Ground-state bootstrap of an anharmonic well in a magnetic field

A spinless particle of unit mass and charge moves in ℝ³, with ħ = 1, in a uniform field B = 3 along z. H = ½(p − A)² + V, with A = ½B(−y, x, 0) and
  V = −2(x² + y² + z²) + 0.5(x² + y² + z²)².
Bound the ground energy E₀ on both sides.

Bounds, including those on V and trial energies, are rounded outwards (lower ones down, upper ones up). Widths, growth factors and percentages come from the printed numbers, and keep two significant digits.

Expanded,
  H = 0.5p_x² + 0.5p_y² + 0.5p_z² − 1.5xp_y + 1.5yp_x + 0.5x⁴ + x²y² + x²z² + 0.5y⁴ + y²z² + 0.5z⁴ − 0.875x² − 0.875y² − 2z².
Means are averaged over the symmetries z → −z; (x, y) → (−x, −y); y → −y with complex conjugation; (x, y) → (y, −x). H also conserves xp_y − yp_x. The equations of motion are
  i[H, x] = p_x + 1.5y
  i[H, y] = p_y − 1.5x
  i[H, z] = p_z
  i[H, p_x] = 1.5p_y − 2x³ − 2xy² − 2xz² + 1.75x
  i[H, p_y] = −1.5p_x − 2x²y − 2y³ − 2yz² + 1.75y
  i[H, p_z] = −2x²z − 2y²z − 2z³ + 4z
and stationarity gives
  O = xp_x: ⟨p_x²⟩ + 1.5⟨xp_y⟩ + 1.5⟨yp_x⟩ − 2⟨x⁴⟩ − 2⟨x²y²⟩ − 2⟨x²z²⟩ + 1.75⟨x²⟩ = 0
  O = yp_y: ⟨p_y²⟩ − 1.5⟨xp_y⟩ − 1.5⟨yp_x⟩ − 2⟨x²y²⟩ − 2⟨y⁴⟩ − 2⟨y²z²⟩ + 1.75⟨y²⟩ = 0
  O = zp_z: ⟨p_z²⟩ − 2⟨x²z²⟩ − 2⟨y²z²⟩ − 2⟨z⁴⟩ + 4⟨z²⟩ = 0
No operator lowers the ground energy, so ⟨O†[H, O]⟩ ≥ 0:
  O = x − iy: −⟨xp_y⟩ + ⟨yp_x⟩ + 1.5⟨x²⟩ + 1.5⟨y²⟩ + 1 ≥ 0
  O = p_x + ip_y: −1.5⟨p_x²⟩ − 1.5⟨p_y²⟩ + 2⟨x³p_y⟩ − 2⟨x²yp_x⟩ + 2⟨xy²p_y⟩ + 2⟨xz²p_y⟩ − 2⟨y³p_x⟩ − 2⟨yz²p_x⟩ − 1.75⟨xp_y⟩ + 1.75⟨yp_x⟩ + 4⟨x²⟩ + 4⟨y²⟩ + 2⟨z²⟩ − 1.75 ≥ 0
  O = p_x − ip_y: 1.5⟨p_x²⟩ + 1.5⟨p_y²⟩ − 2⟨x³p_y⟩ + 2⟨x²yp_x⟩ − 2⟨xy²p_y⟩ − 2⟨xz²p_y⟩ + 2⟨y³p_x⟩ + 2⟨yz²p_x⟩ + 1.75⟨xp_y⟩ − 1.75⟨yp_x⟩ + 4⟨x²⟩ + 4⟨y²⟩ + 2⟨z²⟩ − 1.75 ≥ 0
  O = p_x − ix: −⟨p_x²⟩ + 1.5⟨xp_y⟩ − 1.5⟨yp_x⟩ − 2⟨x⁴⟩ − 2⟨x²y²⟩ − 2⟨x²z²⟩ + 4.75⟨x²⟩ + ⟨y²⟩ + ⟨z²⟩ − 0.375 ≥ 0
  O = p_z − iz: −⟨p_z²⟩ − 2⟨x²z²⟩ − 2⟨y²z²⟩ − 2⟨z⁴⟩ + ⟨x²⟩ + ⟨y²⟩ + 7⟨z²⟩ − 1.5 ≥ 0
Products of x and p are Weyl-ordered.

The lowest Landau level and V ≥ −2.001, which a sum of squares proves, give E₀ ≥ −0.501. With mixed moments, H equals −0.5 + Σ v†Gv, where the positive pivots of G's Gaussian elimination show that it is a sum of squares:
  v = (x² + y² + z², 1), G = [0.5, −1.04; −1.04, 2.223], pivots ≈ 0.50, 0.060
    v†Gv = 0.5x⁴ + x²y² + x²z² + 0.5y⁴ + y²z² + 0.5z⁴ − 2.08x² − 2.08y² − 2.08z² + 2.223
  v = (p_y, ip_x, iy, x), G = [0.5, −0.484, −0.769, −0.75; −0.484, 0.5, 0.75, 0.769; −0.769, 0.75, 1.205, 1.16; −0.75, 0.769, 1.16, 1.205], pivots ≈ 0.50, 0.031, 0.021, 0.021
    v†Gv = 0.5p_x² + 0.5p_y² − 1.5xp_y + 1.5yp_x + 1.205x² + 1.205y² − 1.538
  v = (ip_z, z), G = [0.5, 0.185; 0.185, 0.08], pivots ≈ 0.50, 0.012
    v†Gv = 0.5p_z² + 0.08z² − 0.185
So E₀ ≥ −0.5.

By themselves, squares O†O with O above weight 2 add nothing, since their leading terms can't cancel. They count in the rows that impose both ⟨O†O⟩ ≥ 0 and ⟨O†[H, O]⟩ ≥ 0. The weights are 1 for x, y and z and 2 for each momentum. The table has the least and greatest ⟨H⟩ that the constraints allow, for all O up to a weight, from exactly checked semidefinite duals. The width between them is relative to E₀ − min V ≈ 2.30.

constraints | free moments | lower | upper | width | seconds
squares only | 9 | −0.41 | none | — | 0.03
both, weight 2 | 9 | −0.41 | 0.65 | 0.46 | 0.08
both, weight 3 | 22 | 0.275 | 0.64 | 0.16 | 0.2
both, weight 4 | 44 | 0.30369 | 0.44 | 0.059 | 0.7
both, weight 5 | 83 | 0.30395869 | 0.333 | 0.013 | 5
both, weight 6 | 142 | 0.30395899 | 0.3117 | 0.0034 | 49

A trial state with 24 oscillator states a mode gives E₀ ≤ 0.30395900. With constraints left out at weight 5, each bound's distance from the opposite end of the best interval, [0.30395899, 0.30395900], grows by the factor in brackets:

restriction | lower | upper
momenta appear in no product | 0.07 (×7.5×10⁵) | 0.64 (×12)
no product of two momenta | 0.30340 (×1800) | 0.42 (×4.0)
no O above weight 2 mixes variables | 0.213 (×2.9×10⁵) | 0.562 (×8.9)
⟨O†[H, O]⟩ ≥ 0 only to weight 4, stationarity kept | 0.30369 (×870) | 0.44 (×4.7)
⟨O†O⟩ only to weight 4 | 0.303944 (×48) | 0.352 (×1.7)

With ⟨H⟩ at most the trial state's energy, the constraints bound other means, beside uncertified values.

mean of | certified at weight 5 | an optimum with squares only
L = xp_y − yp_x | [0.99998, 1.00002] | 0 within 10⁻⁴
x² + y² | [1.22921, 1.22924] | 0.65
(x² + y²)² | [2.13297, 2.13302] | 0.86

The trial states (x + iy)ᵐ exp(−(x² + y²)/4v − z²/2) have energies
  m = 0: 0.25/v − 0.375 − 0.75v + 4v² ≤ 0.567 at v = 0.35
  m = 1: 0.5/v − 1.875 − 1.5v + 12v² ≤ 0.422 at v = 0.3
  m = 2: 0.75/v − 3.375 − 2.25v + 24v² ≤ 0.545 at v = 0.27
At B = 0, weight 5 and a trial state put the ground energy in [−0.623969, −0.623961], so the diamagnetic shift is in [0.92791999, 0.92792800]. Keeping the zero-field state adds B²⟨x² + y²⟩/8 ≈ 1.350, which is 45% above the shift's upper bound. In other fields, at weight 5:

B | E₀ | ⟨xp_y − yp_x⟩
1.5 | [−0.313242, −0.313218] | [−0.0001, 0.0001]
4.5 | [0.971, 0.990] | [1.5, 2.6]
6 | [1.668, 1.681] | [2.6, 3.7]